Free energy of the four-level solid-on-solid model on the bilayer triangular lattice

The infinite bilayer triangular lattice has sites A and B in each cell (x,y). The bonds are A–A(1,0), A–A(0,1), A–A(1,−1), A–B, B–B(1,0), B–B(0,1), B–B(1,−1) and their translates, where a bare letter means cell 0. Each site has a height h = 0 to 3, with steps gᵢⱼ = |hᵢ − hⱼ|, and eᵢ is 1 at either wall (h = 0 or 3) and 0 between them. The Boltzmann weight has a factor (4/5)^gᵢⱼ for each bond and (3/4)^eᵢ for each site. Z sums these weights on a box of N sites with free boundaries. Bound p = lim (ln Z)/N, which is −βf per site.

Bounds are rounded outwards (lower ones down, upper ones up). Gaps and percentages come from the printed numbers.

Give the states 0, 1, 2, 3 independent probabilities (1/12, 5/12, 5/12, 1/12) on every site. By Gibbs–Bogoliubov, p is at least any state's entropy plus its mean log weight, here 1.1437 + (203/72) ln(4/5) + (1/6) ln(3/4), so p ≥ 0.4666.

Order the sites by y, then x, then letter, and write the weight as a product of one factor W per site, which depends on that site and on a few earlier ones, its shield. Summing over the last site turns its W into a number R(shield), and so on backwards, so each site multiplies Z by between min R and max R. Moving a positive factor from some sites in one W to their translates in another leaves p unchanged, and can make R more even. Each site is numbered 0, and its shield 1, 2, … is the first k of its list, but always includes those before the semicolon, with which it interacts.
A: A(−1,0), A(1,−1), A(0,−1); B(−1,0), A(2,−1), B(1,−1)
B: A, B(−1,0), B(1,−1), B(0,−1); B(2,−1), A(−1,0)
Shield states are listed up to reflecting the heights.

With nothing moved, only the sites that interact with site 0 matter.
A: W = (4/5)^(g₀₁ + g₀₂ + g₀₃) · (3/4)^e₀. The 32 sums run from R(003) = 0.3840 + 0.4096 + 0.3277 + 0.1966 ≈ 1.318 to R(111) = 0.384 + 1 + 0.512 + 0.197 = 2.093.
B: W = (4/5)^(g₀₁ + g₀₂ + g₀₃ + g₀₄) · (3/4)^e₀. The 128 sums run from R(0033) = 2×0.19661 + 2×0.26214 = 0.9175 to R(1111) = 0.307 + 1 + 0.410 + 0.126 = 1.843.
Hence, rounding outwards, 1.317 × 0.9175 ≤ e^(2p) ≤ 2.093 × 1.843, and 0.094 ≤ p ≤ 0.675.

At k = 3, move factors from 1 of A to 0 of A; 2 of A to 0 of A; 3 of A to 0 of A; 1 of B to 0 of A; 3 of B to 0 of B and 4 of B to 0 of B.
A: W = (4/5)^(g₀₁ + g₀₂ + g₀₃) · (3/4)^e₀ · (6/7)^(4e₀ − e₁ − e₂ − e₃). The 32 sums run from R(013) = 0.2257 + 0.6969 + 0.5575 + 0.1806 ≈ 1.661 to R(000) = 0.643 + 0.813 + 0.416 + 0.086 = 1.958.
B: W = (4/5)^(g₀₁ + g₀₂ + g₀₃ + g₀₄) · (3/4)^e₀ · (7/6)^(−2e₀ + e₁ + e₃ + e₄). The 128 sums run from R(0033) = 2×0.2294 + 2×0.4163 ≈ 1.291 to R(0100) = 0.700 + 0.813 + 0.333 + 0.075 = 1.921.
Hence, rounding outwards, 1.660 × 1.291 ≤ e^(2p) ≤ 1.959 × 1.922, and 0.381 ≤ p ≤ 0.663.

Next, arbitrary moved factors are optimized for each side separately, the lower one by a local search. The upper bound is then the Markov entropy decomposition, which replaces the entropy per site by that of a site given its shield. Gaps are relative to Δ = p − 0.2662, the gain over uniformly random states, which is 0.239 at the midpoint of the best bounds.
k | shield states | p ≥ | p ≤ | gap/Δ | time
3 | 160 | 0.474 | 0.554 | 33% | 0.4 s
4 | 256 | 0.474 | 0.540 | 28% | 0.5 s
5 | 1,024 | 0.487 | 0.522 | 15% | 1 s
6 | 4,096 | 0.490 | 0.521 | 13% | 6 s

Adding A(2,−1) for A and B(2,−1) for B at k = 5 divides the gap by 1.9, while adding B(1,−1) for A and A(−1,0) for B at k = 6 removes 11% of it. The Bethe approximation, 0.4967, is not excluded by the bounds. At k = 4, the upper bound is 0.675 with nothing moved, 0.591 with one-site factors and 0.540 with pairs, as with all factors.

The local distribution that attains the k = 6 upper bound has, uncertified, ⟨gᵢⱼ⟩ = 0.700 and ⟨eᵢ⟩ = 0.210, against 0.806 and 0.167 in the product state. With the weight (3/4)^(eᵢ) changed to w^(eᵢ), w = 1/2 gives p ≤ 0.454 and w = 9/8 gives p ≤ 0.634. As p is convex in ln w, with slope ⟨eᵢ⟩, chords to p ≥ 0.490 prove 0.08 ≤ ⟨eᵢ⟩ ≤ 0.36, averaged over sites.